Ten strictly correlated electrons in a power-law cloud

In continuous three-dimensional space, ten electrons have a density ρ ∝ (1 + r²/4)⁻⁵. Pairs at distance d repel with w = 1/d. V is the least mean repulsion of any plan, a joint distribution of the 10 positions with density ρ.

Bounds on V are rounded outwards (lower ones down, upper ones up), and percentages come from the printed numbers unless stated otherwise.

A first bound uses only ∫r²ρ = 10·2.4 = 24. As Σ_{i<j} d² = 10Σ|r_i|² − |Σr_i|², the mean d² of the 45 pairs is at most (2/9)·24 ≈ 5.33, and since w is falling and convex in d², V is at least 45 times w at that d²: V ≥ 19.4.

Upper bounds. The mean number N(r) within r is 1, 2, … at r = 0.571, 0.759, 0.917, 1.07, 1.22, 1.39, 1.59, 1.86, 2.30. Cut ρ into 2000 thin shells of equal weight, deal them into 200 equally likely configurations, optimize each one's angles and rotate it at random. Placing electrons at N(r) = t, 1 + t, 2 + t, … for 0 < t < 1 gives V ≤ 24.970, the zigzag t, 2 − t, 2 + t, 4 − t, 4 + t, … gives 24.898, and annealing the deal gives 24.883 (6 s).

Lower bounds. Suppose w ≥ g = u(r) + u(r′) + Σ_{l≤L} K_l(r, r′) P_l(cos θ) at all radii and mutual angles θ, where each kernel K_l is positive semidefinite. Summed over all pairs and self-pairs, its term is a sum of squared multipole moments, which average at least those of ρ (zero for l > 0). So V ≥ 9∫ρu + ½∬ρρK₀ − ½Σ∫ρK_l(r, r). A semidefinite program finds g in 18 radial splines, and interval arithmetic checks it everywhere, lowering it slightly where needed. Gaps to the best plan are relative to its repulsion:
L | unknowns | V ≥ | gap | time | g at r = r′ = 1.2
0 | 171 | 18.889 | 24% | 5 s | 0.417
1 | 342 | 23.950 | 3.7% | 9 s | 0.585 + 0.238 cos θ
2 | 513 | 24.683 | 0.80% | 14 s | 0.637 + 0.318 cos θ + 0.098 P₂
3 | 684 | 24.828 | 0.22% | 17 s | 0.664 + 0.365 cos θ + 0.153 P₂ + 0.039 P₃
4 | 855 | no gain | 0.22% | 20 s | 0.664 + 0.365 cos θ + 0.153 P₂ + 0.039 P₃
Terms of g under 0.0005 in size are left out.

So 24.828 ≤ V ≤ 24.883. What follows is uncertified. In the best plan, multipole fluctuations account for 5% of the unrounded gap (l = 0) and 6% (l = 2). The rest is any other l, w − g on the plan's pairs, and discretization.

The bound's derivative approximates the Kantorovich potential v = δV/δρ; a trap −v would balance the repulsion. The last three columns are averages over the best plan, for an electron at r and for the count within r:
r | N(r) | ρ | v − v(3.3) | r² × outward force | distance to nearest neighbour | count's variance
0.32 | 0.21 | 1.4 | 5.01 | 0.15 | 1.1 | 0.16
0.47 | 0.60 | 1.2 | 4.75 | 0.44 | 1.0 | 0.24
0.69 | 1.60 | 0.92 | 4.26 | 1.16 | 1.0 | 0.30
0.85 | 2.56 | 0.71 | 3.86 | 1.85 | 1.0 | 0.97
1 | 3.55 | 0.53 | 3.48 | 2.55 | 1.1 | 0.54
1.1 | 4.22 | 0.43 | 3.23 | 3.02 | 1.2 | 0.46
1.3 | 5.47 | 0.28 | 2.75 | 3.92 | 1.2 | 0.53
1.5 | 6.56 | 0.17 | 2.31 | 4.71 | 1.3 | 1.34
1.7 | 7.44 | 0.11 | 1.91 | 5.39 | 1.4 | 1.00
2 | 8.40 | 0.051 | 1.40 | 6.20 | 1.6 | 0.37
2.6 | 9.39 | 0.012 | 0.623 | 7.28 | 2.1 | 0.24
3.3 | 9.79 | 0.0023 | 0 | 7.99 | 2.7 | 0.17

How closely the rounded series for g follow w at r = r′ = 1.2:
θ | w | L = 1 | L = 2 | L = 3
15° | 3.192 | 0.815 | 1.032 | 1.186
30° | 1.610 | 0.791 | 0.974 | 1.088
45° | 1.089 | 0.753 | 0.886 | 0.953
60° | 0.833 | 0.704 | 0.784 | 0.810
75° | 0.684 | 0.647 | 0.680 | 0.684
90° | 0.589 | 0.585 | 0.588 | 0.588
105° | 0.525 | 0.523 | 0.516 | 0.522
120° | 0.481 | 0.466 | 0.466 | 0.479
150° | 0.431 | 0.379 | 0.423 | 0.431
180° | 0.417 | 0.347 | 0.417 | 0.413

Each program's dual is a relaxed pair distribution. In any plan 10 + 2⟨Σ_{i<j} P_l(cos θ)⟩ is a mean square, but these distributions need to keep it nonnegative only for l ≤ L:
l | L = 1 | L = 2 | L = 3 | plan
1 | 0.3 | 0.02 | 0.1 | 0.03
2 | −31 | 1.8 | 1.5 | 2.0
3 | 23 | −18 | 2.1 | 1.3
4 | 36 | 42 | 9 | 11
5 | −4 | −2.5 | 26 | 18
6 | −5 | 22 | 5 | 8

Some of the plan's configurations, as radii and angles from the outermost, with their repulsion before rounding:
3.8 at 0°, 1.5 at 130°, 1.4 at 129°, 1.4 at 116°, 1.4 at 116°, 1.1 at 62°, 1.1 at 61°, 0.96 at 65°, 0.88 at 46°, 0.25 at 179°: repulsion 25.1
2.4 at 0°, 2.4 at 90°, 1.9 at 135°, 1.4 at 106°, 1.4 at 101°, 1.0 at 53°, 1.0 at 142°, 0.79 at 60°, 0.77 at 57°, 0.37 at 135°: repulsion 24.8
3.0 at 0°, 1.9 at 85°, 1.8 at 143°, 1.6 at 132°, 1.3 at 63°, 1.1 at 85°, 0.96 at 72°, 0.76 at 132°, 0.69 at 24°, 0.44 at 119°: repulsion 24.8
2.7 at 0°, 2.1 at 161°, 1.8 at 81°, 1.4 at 110°, 1.4 at 107°, 1.3 at 65°, 0.76 at 49°, 0.75 at 132°, 0.73 at 46°, 0.50 at 124°: repulsion 24.8
2.3 at 0°, 2.3 at 149°, 1.8 at 124°, 1.7 at 78°, 1.3 at 65°, 1.2 at 92°, 0.86 at 70°, 0.81 at 135°, 0.57 at 131°, 0.55 at 30°: repulsion 24.9